A one-dimensional cluster ABCD with contact forces

The real line holds one particle A of mass 3, one particle B of mass 9, one particle C of mass 1 and one particle D of mass 3. H = Σpᵢ²/2mᵢ + Σgᵢⱼδ(xᵢ − xⱼ) over six pairs (ħ = 1), where g(AB) = −3, g(AC) = −1, g(AD) = −1, g(BC) = −2, g(BD) = 1 and g(CD) = −2. Is ABCD stable, and where is the bottom E of its spectrum?

Decimal bounds, including those on the margin of stability, are rounded outwards (lower ones down, upper ones up). Percentages come from the printed bounds.

A pair of reduced mass μ has the cusp exp(−κ|x|), with κ = −μg: κ(AB) = 3 × 9/4 = 27/4, κ(AC) = 1 × 3/4 = 3/4, κ(AD) = 1 × 3/2 = 3/2, κ(BC) = 2 × 9/10 = 9/5, κ(BD) = −1 × 9/4 = −9/4 and κ(CD) = 2 × 3/4 = 3/2. So AB is bound at −½ × 27/4 × 3 = −81/8, AC is bound at −½ × 3/4 × 1 = −3/8, AD is bound at −½ × 3/2 × 1 = −3/4, BC is bound at −½ × 9/5 × 2 = −9/5 and CD is bound at −½ × 3/2 × 2 = −3/2.

Hall–Post: the internal kinetic energy is the sum of the pairs' relative ones with weights (mᵢ + mⱼ)/16, and each weight divides that pair's energy. Dropping the BD repulsion leaves E ≥ −(81/8)/(3/4) − (3/8)/(1/4) − (3/4)/(3/8) − (9/5)/(5/8) − (3/2)/(1/4) = −647/25 = −25.8800.

Barta: E is at least the least Hψ/ψ of any positive ψ. The product ψ of the six cusps cancels every δ, and decays in each gap at the rate a = Σκ of the pairs spanning it. With vᵢ = −∂ᵢ ln ψ/mᵢ, the twelve orderings up to reflection have
ordering | a | v | Hψ/ψ = −Σ½mv² | probability, rounded to sum to 1
ABCD | 9, 9/5, 3/4 | −3, 4/5, 21/20, 1/4 | −681/40 | 0.2225
ABDC | 9, 9/5, 81/20 | −3, 4/5, −3/4, 81/20 | −1017/40 | 0.0412
ACBD | 9, 231/20, 3/4 | −3, −51/20, 6/5, 1/4 | −933/40 | 0.0347
ACDB | 9, 231/20, 63/10 | −3, −51/20, 7/4, 7/10 | −471/20 | 0.0041
ADBC | 9, 27/4, 81/20 | −3, 3/4, 3/10, 81/20 | −459/20 | 0.0110
ADCB | 9, 27/4, 63/10 | −3, 3/4, 9/20, 7/10 | −333/20 | 0.0071
BACD | 63/10, 9/5, 3/4 | −7/10, 3/2, 21/20, 1/4 | −249/40 | 0.3178
BADC | 63/10, 9/5, 81/20 | −7/10, 3/2, −3/4, 81/20 | −117/8 | 0.0589
BCAD | 63/10, 27/4, 3/4 | −7/10, −9/20, 2, 1/4 | −42/5 | 0.0847
BDAC | 63/10, 231/20, 81/20 | −7/10, −7/4, 5/2, 81/20 | −195/8 | 0.0092
CABD | 81/20, 231/20, 3/4 | −81/20, −5/2, 6/5, 1/4 | −483/20 | 0.0770
CBAD | 81/20, 27/4, 3/4 | −81/20, −3/10, 2, 1/4 | −147/10 | 0.1318
The least value, in ABDC, proves E ≥ −1017/40 = −25.4250. The probabilities go as 1/Πa, and averaging with their unrounded values gives E ≤ −13.6840.

The v need not be a gradient. Squaring ∂ᵢ + mᵢvᵢ proves E ≥ −max Σ½mv² whenever the separation speeds of two neighbours, before and after their exchange, add up to at least −2g: 6 for AB, 2 for AC, 2 for AD, 4 for BC, −2 for BD and 4 for CD. The optimum rounds to this, with v reversed and negated in mirror images.
ordering | v | Σ½mv²
ABCD | −2.83, 0.29, 1.37, 1.52 | 16.79585
ABDC | −2.46, 0.63, −0.55, 3.3 | 16.7622
ACBD | −2.65, −1.96, 0.96, 0.41 | 16.8539
ACDB | −2.48, −1.79, 1.86, 0.41 | 16.7735
ADBC | −2.48, 0.94, 0.12, 3.53 | 16.84625
ADCB | −2.92, 0, 0.35, 0.94 | 16.82705
BACD | −1.28, 1.6, 1.36, 1.77 | 16.83695
BADC | −1.05, 1.86, 0.07, 3.66 | 16.8558
BCAD | −1.2, 0.02, 2.26, 1.34 | 16.835
BDAC | −0.4, −1.84, 1.95, 3.26 | 16.81595
CABD | −3.42, −2.11, 0.95, 0.39 | 16.81575
CBAD | −3.44, −0.66, 2.28, 0.86 | 16.784
In CBAD, for instance, CB has 2.78 + 1.22 = 4 with BCAD, BA has 2.94 + 3.06 = 6 with CABD and AD has −1.42 + 3.42 = 2 with CBDA. Hence E ≥ −16.8558.

For an upper bound, let the rate in a gap depend freely on the two groups that it separates: a = 8.4 for A–BCD, 8.7 for B–ACD, 3.6 for C–ABD, 2.6 for D–ABC, 3.8 for AB–CD, 10.8 for AC–BD and 8.7 for AD–BC.
ordering | probability, rounded to sum to 1 | v | Σ½mv² | contacts Σga
ABCD | 0.1472 | −2.8, 23/45, 1.2, 13/15 | 14.78 | −25.2 − 7.6 − 5.2 = −38
ABDC | 0.1063 | −2.8, 23/45, 1/15, 3.6 | 19.42 | −25.2 + 3.8 − 7.2 = −28.6
ACBD | 0.0518 | −2.8, −2.4, 41/45, 13/15 | 19.50 | −8.4 − 21.6 + 2.6 = −27.4
ACDB | 0.0155 | −2.8, −2.4, 0.7, 29/30 | 19.58 | −8.4 − 21.6 + 8.7 = −21.3
ADBC | 0.0464 | −2.8, −0.1, 17/30, 3.6 | 19.70 | −8.4 + 8.7 − 7.2 = −6.9
ADCB | 0.0192 | −2.8, −0.1, 0, 29/30 | 15.98 | −8.4 − 17.4 − 17.4 = −43.2
BACD | 0.1421 | −29/30, 49/30, 1.2, 13/15 | 10.05 | −26.1 − 3.8 − 5.2 = −35.1
BADC | 0.1026 | −29/30, 49/30, 1/15, 3.6 | 14.69 | −26.1 − 3.8 − 7.2 = −37.1
BCAD | 0.0620 | −29/30, 0, 61/30, 13/15 | 11.53 | −17.4 − 8.7 − 2.6 = −28.7
BDAC | 0.0361 | −29/30, −0.7, 2.4, 3.6 | 20.06 | 8.7 − 10.8 − 3.6 = −5.7
CABD | 0.1208 | −3.6, −2.4, 41/45, 13/15 | 19.98 | −3.6 − 32.4 + 2.6 = −33.4
CBAD | 0.1500 | −3.6, −17/30, 61/30, 13/15 | 15.25 | −7.2 − 26.1 − 2.6 = −35.9
The unrounded entries give E ≤ −15.8791, and sums of 3, 8 and 24 such functions give −16.1026, −16.1577 and −16.1817 (1.3 s).

Against E ≤ −16.1817, relative gaps are 60% for Hall–Post, 57% for Barta and 3.9% for the unrounded v, whose bound is −16.8116 (30 ms). Dropping the BD repulsion lowers that to −18.460. Uncertified, the optimum's multipliers (and the trial state) give probability 0.152 (0.154) to CBAD, 0.106 (0.138) to ABCD and 0.147 (0.134) to CABD, the trial state's three likeliest orderings, while ⟨δ⟩ is 6.82 (6.89) for AB, 2.37 (2.26) for AC, 2.06 (1.97) for AD, 2.68 (2.56) for BC, 0.99 (1.51) for BD and 2.19 (1.95) for CD.

The same bound on the fragments gives thresholds of at least −13.7176 for D + ABC, −93/8 for AB + CD, at least −10.3392 for C + ABD, at least −3.9087 for A + BCD, at least −3.4079 for B + ACD, −51/20 for AD + BC and −3/8 for AC + BD. So ABCD is stable, by at least 2.4641, or about 15% of |E|.